Local-energy lower bounds in the triplet M = 0⁻ sector of charges −1, −1, +2 with masses 1, 1, 2 in a plane

Particles 1, 2 and 3 have charges −1, −1, +2 and masses 1, 1, 2, and move in a continuous plane, with 1/r potentials. The first two are identical, with spin ½. With ħ = 1,
H = p₁²/2 + p₂²/2 + p₃²/4 − 2/r₁ − 2/r₂ + 1/r₁₂,
where r₁ and r₂ are measured from particle 3 and p₃ = −p₁ − p₂.
The triplet M = 0⁻ sector has angular momentum 0, odd parity under reflection and antisymmetry in the positions of 1 and 2. It has no s orbitals, so its continuum starts at E∞ = −0.59259259…, the 2p energy of the pair (1, 3), whose reduced mass is 2/3. Bound the bottom E₁ of its spectrum from below without knowing any higher level, with gaps relative to the binding energy B = E∞ − E₁.

Bounds and the final range are rounded outwards (lower ends down, upper ends up). Gaps come from the printed numbers.

Barta's inequality. Every function of the sector is A times a function of r₁, r₂, r₁₂, with A = x₁y₂ − y₁x₂. Take φ = N exp(−S) with N = A, which needn't be normalizable. Writing ψ = φf gives ⟨H⟩ = ∫ |φ|² Σᵢ|∇ᵢf|²/(2mᵢ) + ⟨Hφ/φ⟩, so E₁ is at least the infimum of the local energy Hφ/φ = V + Σᵢ(ΔᵢS − |∇ᵢS|² + 2∇ᵢS·∇ᵢN/N)/(2mᵢ), as the kinetic energy annihilates N. The poles of the potential V cancel if S's slope in each distance is exactly that pair's reduced mass times its attraction, divided by ½ (in a plane) plus the order of N's zero where that pair meets, here (2/3) × 2/1.5 and −0.5 × 1/1.5. That gives S₀ = (8/9)r₁ + (8/9)r₂ − (1/3)r₁₂ and, with θᵢ the angle at particle i,
Hφ/φ = −35/27 + (8/27) cos θ₁ + (8/27) cos θ₂ − (32/81) cos θ₃.
This is least on a straight line, since a stationary triangle would need all three cosines' coefficients to share a strict sign. With particle 1, 2 or 3 in the middle it is −137/81, −137/81 or −25/81, so E₁ ≥ −137/81. Dropping the repulsion and p₃² gives −16/9, which is worse. From above, 154 Hylleraas terms give E₁ ≤ −0.847745, which sets the scale B ≈ 0.2552.

Cubic corrections. Take S = S₀ + P/(ℓ² + r₁² + r₂²) with ℓ = 4, where the cubic P leaves those slopes unchanged wherever two particles meet. Hφ/φ is concave in P, so the best P solves a convex problem. Its terms were dropped one at a time, always the one least missed on a sample of triangles. The table admits them in the reverse order, and gives the best bound so far:
term added | E₁ ≥ | gap/B
r₁₂² | −137/81 | 3.3
(r₁ + r₂)(r₁r₂ − r₁₂²) | −1.406 | 2.2
(r₁³ + r₂³) | −1.179 | 1.3
r₁₂³ | −1.178 | 1.3
[r₁r₂(r₁ + r₂ − r₁₂) + r₁₂(r₁² + r₂²)/2] | −1.06 | 0.83
(r₁² + r₂²) | −1.026 | 0.70
With all the terms, ℓ = 0.7 gives −1.12, ℓ = 2 gives −1.055, ℓ = 8 gives −1.094 and ℓ = 20 gives −1.314.

Certificates. Clearing denominators turns Hφ/φ − E into a polynomial of degree 11, and its Bernstein coefficients are checked to be nonnegative on boxes of size and shape that cover all triangles, however large. With P's coefficients rounded, which can cost a little,
P = 1.5r₁₂² − 0.17(r₁ + r₂)(r₁r₂ − r₁₂²) proves E₁ ≥ −1.407;
P = 1.4r₁₂² − 0.24(r₁³ + r₂³) − 0.079(r₁ + r₂)(r₁r₂ − r₁₂²) proves E₁ ≥ −1.194;
P = 0.67(r₁² + r₂²) + 1.1r₁₂² − 0.48(r₁³ + r₂³) − 0.21r₁₂³ − 0.34(r₁ + r₂)(r₁r₂ − r₁₂²) + 0.4[r₁r₂(r₁ + r₂ − r₁₂) + r₁₂(r₁² + r₂²)/2] proves E₁ ≥ −1.034. On a few triangles, the local energy of S₀ compares as follows with that for the last P, whose three parts use the unrounded slopes:
r₁, r₂, r₁₂ | Hφ/φ for S₀ | S's three slopes | V | terms linear in S | quadratic term | Hφ/φ
1, 2, 1 | −1.69 | 0.897, 0.778, −0.152 | −2.0000 | 2.4537 | −1.4483 | −0.9946
1, 2, 2 | −1.06 | 0.904, 0.800, −0.0400 | −2.50 | 2.82 | −1.15 | −0.83
1, 2, 3 | −0.31 | 0.935, 0.838, 0.0119 | −2.67 | 3.00 | −0.81 | −0.48
1, 5, 4 | −1.69 | 0.904, 0.442, 0.101 | −2.15 | 2.28 | −0.92 | −0.79
2, 10, 10 | −1.02 | 0.940, 0.322, 0.112 | −1.100 | 1.146 | −0.814 | −0.768
3, 4, 5 | −0.88 | 0.746, 0.572, 0.136 | −0.97 | 0.80 | −0.80 | −0.97

What holds the cubic bound down at ℓ = 4. The dual optimum (uncertified) is a distribution over the triangles where Hφ/φ is least, here with r₁ ≤ r₂. Each row merges nearby triangles and shows the heaviest:
weight | r₁, r₂, r₁₂
58% | 2.85, 2.86, 4.62
22% | 1.25, 1.25, ≈ 0 (flat)
13% | infinitely large, as ≈ 0 : 1.00 : 1.00 (flat)
4% | ≈ 0, 2.42, 2.42 (flat)
3% | infinitely large, as 1.00 : 1.00 : ≈ 0 (flat)
< 1% | all others

Higher degrees. Take S = S₀ + P/(ℓ² + r₁² + r₂²)ⁿ, with P of degree 2n + 1 and ℓ from a coarse scan:
n | coefficients | ℓ | E₁ ≥ | gap/B | seconds
1 | 6 | 4 | −1.026 | 0.70 | 0.6
2 | 23 | 3 | −0.8723 | 0.096 | 3
3 | 55 | 3 | −0.8517 | 0.015 | 10
4 | 106 | 3 | −0.848434 | 0.0027 | 40
So −0.848434 ≤ E₁ ≤ −0.847745. The binding energy lies between 0.255152 and 0.255842.